Weighted clusters for the spin-1 Heisenberg model on a bond-depleted dice lattice, J = (1, 1, 1, 1)

Spins 1 sit on an infinite dice lattice with 2/9 of its bonds removed. Its 2D cell has nine sites (A1, A2, B1, B2, C1 to C4, D), and C2(1,−1) is C2 shifted by (1,−1) cells. Each cell's 14 bonds form four symmetry classes:
class 1, J₁ = 1: A1–B1, A1–B2, A2–B1, A2–B2 (making squares)
class 2, J₂ = 1: A1–C2(1,−1), A1–C3(0,−1), A2–C1(−1,1), A2–C4(0,1) (making three-site paths)
class 3, J₃ = 1: A1–C1, A1–C4, A2–C2, A2–C3 (making three-site paths)
class 4, J₄ = 1: B1–D(1,0), B2–D (making three-site paths)
H = Σ J Sᵢ·Sⱼ counts each bond once, with ħ = 1. Bound the ground-state energy per site, e.

Bounds are rounded outwards (lower ones down, upper ones up). Gaps and percentages come from the printed numbers.

Let c₁, c₂, c₃, c₄ be the means of ⟨S·S⟩ over each class. Then e = (4/9)c₁ + (4/9)c₂ + (4/9)c₃ + (2/9)c₄. Adding angular momenta shows 2c₄ ≥ −3 on a two-arm star (D, B2, B1(−1,0)) and 2c₁ + 2c₂ + 2c₃ ≥ −7 on a six-arm star (A1, B1, B2, C1, C4, C3(0,−1), C2(1,−1)). Multiplying by 1/9 and 2/9 and summing gives e ≥ −1.8889.

Any state bounds e from above. These repeat a unit along the given cell vectors, perhaps with commuting or disjoint gates on top, so that interval arithmetic can evaluate them on the infinite lattice.
optimized unit | repeated by | e ≤
nine unentangled spins | (1,0) (0,1) | −1.5555
nine spins with 14 commuting gates exp(−iθSᶻSᶻ), one a bond, in local axes | (1,0) (0,1) | −1.7753
one 9-site cluster | (1,0) (0,1) | −1.7248
one 9-site cluster joined by two 3-site gates | (1,0) (0,1) | −1.7918

For Anderson's cluster bound, spread one cell's total couplings, 4 for c₁, 4 for c₂, 4 for c₃ and 2 for c₄, over the matching terms in a cluster, to make an operator W. Averaged over its symmetry copies, ⟨W⟩ = 9e in the ground state, so e ≥ λ/9 for its lowest eigenvalue λ. The weights can be tuned, and other terms added with weights that cancel over equivalent places, since neither changes that average. These are four of 20 clusters tried with tuned weights, each the best trade-off of bound and simplicity in its size range, except II, picked as a weaker contrast:
I, a class-2 bond with five of its six neighbours and one further site: A1, C2(1,−1), C1, A2(1,−1), C3(0,−1), C4, B1, D(1,0)
II, B1 with its three neighbours and four further sites: B1, D(1,0), A1, A2, C2, C4, C4(0,1), C2(1,−1)
III, A1 with its six neighbours and two further sites: A1, C1, C4, B1, B2, C3(0,−1), C2(1,−1), D, D(1,0)
IV, A1 with its six neighbours and three further sites: A1, B1, B2, A2, C1, C4, C3(0,−1), C2(1,−1), D, D(1,0)

The table has certified lower bounds on e, with the number of free weights in brackets. The gap is from a row's best bound to the best trial state's energy, relative to that energy's magnitude, 1.7918.
cluster | sites | bonds by class | equal weights | tuned weights | added pair terms | added four-site terms | gap | seconds
I | 8 | 1+3+3+1 | −2.0205 | −1.9348 (4) | −1.9348 (12) | −1.9348 (18) | 8.0% | 0.6
II | 8 | 2+2+2+1 | −2.0629 | none free | none free | none free | 15% | 0.1
III | 9 | 2+2+2+2 | −1.8725 | none free | none free | not run | 4.5% | 0.6
IV | 10 | 4+2+2+2 | −1.9144 | −1.8711 (1) | −1.8711 (4) | not run | 4.4% | 25
On IV, tuned weights close 35% of the gap from −1.9144 and added pair terms none.

Number the sites of III from 1 to 9. Equal weights put 2 for c₁ on 1–4, 1–5; 2 for c₂ on 1–6, 1–7; 2 for c₃ on 1–2, 1–3; 1 for c₄ on 4–9, 5–8. For total Sᶻ = 1, 2, 3, 4, 5, W's lowest levels are −16.8522, −16.8522, −16.8522, −16.1166, −15.1702, and no other sector goes below the least of them. Interval Cholesky factorization proves W ≥ −16.8523, so e ≥ −1.8725.

The best lower bound is the table's entry for IV with tuned weights, whose certificate isn't printed. So −1.8711 ≤ e ≤ −1.7918, which is 0.2363 to 0.3156 below the unentangled state's −1.5555. Quantum Monte Carlo on 900 sites at temperature 1/20 gives an uncertified −1.8096 ± 0.0004, 78% of the way from the lower bound to the upper.
uncertified mean | optimum of cluster IV | best trial state | difference × coefficient in e
c₁ | −1.0476 | −1.0254 | 0.0099
c₂ | −1.1853 | −1.1674 | 0.0080
c₃ | −1.1853 | −1.1674 | 0.0080
c₄ | −1.5830 | −1.3433 | 0.0533
The last column adds up to 0.0792, which differs from cluster IV's gap of 0.0793 owing to rounding.

Retuning cluster I, without added terms, at other values of J₄ gives these bounds, beside its uncertified means:
J₄ | e ≥ | c₁ | c₂ | c₃ | c₄
0.25 | −1.6954 | −1.40 | −1.13 | −1.13 | −1.29
0.5 | −1.7703 | −1.37 | −1.13 | −1.13 | −1.40
0.75 | −1.8506 | −1.33 | −1.14 | −1.14 | −1.48
1.25 | −2.0223 | −1.25 | −1.15 | −1.15 | −1.60
1.5 | −2.1122 | −1.21 | −1.16 | −1.16 | −1.64
2 | −2.2983 | −1.13 | −1.17 | −1.17 | −1.71
Used as a trial state at another J₄, the original ground state has energy e + ((2/9)c₄)(J₄ − 1), which can't be below that row's bound. Since e ≤ −1.7918, J₄ = 0.25 gives c₄ ≤ (−1.6954 + 1.7918)/(−1/6) ≤ −0.578.